Weighted Anderson clusters for a spin-½ Heisenberg strip with three sites and one octagon per cell

Each cell n ∈ ℤ has spins aₙ, bₙ and cₙ of length ½ (ħ = 1), and

H = Σₙ [aₙ·bₙ + aₙ·bₙ₊₁ + bₙ·cₙ₊₁ + cₙ·aₙ₊₂].

Bound the ground-state energy per cell, e, by sharing each coupling among its copies in a finite cluster, equally and then optimally.

Gaps come from the printed, rounded bounds.

If the translates of K add up to H, then e is at least K's lowest level. All bounds are verified and rounded outwards. On the consecutive sites c₁, a₂, b₂, c₂, a₃, b₃, c₃ (written c₁…c₃), equal shares give

K = (1/2) (a₂·b₂ + a₃·b₃) + a₂·b₃ + b₂·c₃ + c₁·a₃.

The sectors of K begin at −2.3033 for total spin ½ (14 multiplets), −1.532 for 3/2 (14), −0.411 for 5/2 (6) and 1 for 7/2 (1). The lowest is a root of 16λ⁴ + 40λ³ − 18λ − 3. So e ≥ −2.304.

On a₁…c₃, equal shares give

K = (1/3) (a₁·b₁ + a₂·b₂ + a₃·b₃) + (1/2) (a₁·b₂ + a₂·b₃ + b₁·c₂ + b₂·c₃) + c₁·a₃.

The sectors of K begin at −2.075 for total spin ½ (42 multiplets), −1.662 for 3/2 (48), −1.065 for 5/2 (27), −0.118 for 7/2 (8) and 1 for 9/2 (1). So e ≥ −2.075.

The lowest multiplet has ⟨a₁·b₁⟩ = −0.24, ⟨a₂·b₂⟩ = −0.14 and ⟨a₃·b₃⟩ = −0.10; ⟨a₁·b₂⟩ = −0.44 and ⟨a₂·b₃⟩ = −0.71; ⟨b₁·c₂⟩ = −0.68 and ⟨b₂·c₃⟩ = −0.52. To first order, moving part of a positive coupling to a copy with a higher mean raises the level. Optimizing and rounding gives

K = 0.5 a₂·b₂ + 0.5 a₃·b₃ + a₁·b₂ + b₂·c₃ + c₁·a₃.

The sectors of K begin at −1.8901 for total spin ½, −1.8901 for 3/2, −1.8901 for 5/2, −0.707 for 7/2 and 1 for 9/2. So e ≥ −1.891. These shares leave b₁ and c₂ out altogether. This cluster's −1.890 in the table below uses the shares before rounding.

Matrix-product states of bond dimension χ give e ≤ −0.911 (χ = 2), −1.097 (χ = 4), −1.277 (χ = 8), −1.411 (χ = 16), −1.458 (χ = 32) and −1.470 (χ = 48). For 10 of the 22 clusters tried, picked by their results, the table has the lower bound with equal shares, that level's total spin, and the bound with optimized shares. A gap is the distance to −1.470 as a fraction of |e| ≈ 1.470.

cluster | spins | states | equal shares | total spin | gap | optimized | gap | time
c₁…c₃ | 7 | 128 | −2.304 | ½ | 57% | −2.304 | 57% | 0.02 s
a₁…b₃ | 8 | 256 | −2.306 | 0 | 57% | −2.304 | 57% | 0.04 s
a₁…c₃ | 9 | 512 | −2.075 | ½ | 41% | −1.890 | 29% | 0.09 s
a₁…a₄ | 10 | 1024 | −1.948 | 0 | 33% | −1.833 | 25% | 0.2 s
b₁…b₄ | 10 | 1024 | −1.948 | 0 | 33% | −1.833 | 25% | 0.2 s
c₁…c₄ | 10 | 1024 | −1.868 | 0 | 27% | −1.763 | 20% | 0.08 s
a₁…b₄ | 11 | 2048 | −1.815 | ½ | 23% | −1.697 | 15% | 0.1 s
a₁…c₄ | 12 | 4096 | −1.737 | 1 | 18% | −1.672 | 14% | 0.4 s
a₁…a₅ | 13 | 8192 | −1.733 | ½ | 18% | −1.657 | 13% | 0.6 s
a₁…b₅ | 14 | 16384 | −1.692 | 1 | 15% | −1.632 | 11% | 2 s

So −1.632 ≤ e ≤ −1.470. The lower bound comes from the row a₁…b₅, by a separate certificate that is not printed. Optimized, a₁…c₄ already beats the −1.692 of 14 spins with equal shares. On a₁…b₄ optimizing gains 0.118. With the rest kept equal, reweighting aₙ·bₙ alone recovers 57% of the unrounded gain; aₙ·bₙ₊₁ alone, 89%; bₙ·cₙ₊₁ alone, 9%; cₙ·aₙ₊₂ alone, 9% (separate gains need not add up).

On a₁…b₅, the rounded shares below, listed from left to right, prove e ≥ −1.633. This cluster's −1.632 in the table above uses the shares before rounding. At the optimum, some state of the lowest level gives all copies of a term one mean. The means are uncertified.

term | copies' means at equal shares | new shares | common mean at the optimum | trial state
aₙ·bₙ | −0.35, −0.34, −0.10, −0.34, −0.35 | 0.1, 0.29, 0.22, 0.29, 0.1 | −0.258 | −0.317
aₙ·bₙ₊₁ | −0.43, −0.30, −0.30, −0.43 | 0.3, 0.2, 0.2, 0.3 | −0.417 | −0.307
bₙ·cₙ₊₁ | −0.55, −0.37, −0.63 | 0.28, 0.54, 0.18 | −0.478 | −0.424
cₙ·aₙ₊₂ | −0.63, −0.37, −0.55 | 0.18, 0.54, 0.28 | −0.478 | −0.424

Periodic rings have the uncertified energies per cell −1.1873 for 3 cells (above [−1.632, −1.470]), −1.2200 for 4 (above) and −1.3931 for 5 (above).

With coupling J on cₙ·aₙ₊₂, the cluster a₁…c₃ has these rounded best shares. The upper bounds use χ ≤ 16.

J | equal-share bound | shares of aₙ·bₙ | aₙ·bₙ₊₁ | bₙ·cₙ₊₁ | e ≥ | e ≤
0.25 | −1.533 | 0, 0.75, 0.25 | 1, 0 | 0, 1 | −1.406 | −1.166
0.5 | −1.710 | 0, 0.75, 0.25 | 1, 0 | 0, 1 | −1.560 | −1.246
1.5 | −2.446 | 0, 0.25, 0.75 | 1, 0 | 0, 1 | −2.243 | −1.634
2 | −2.819 | 0, 0.25, 0.75 | 1, 0 | 0, 1 | −2.594 | −1.899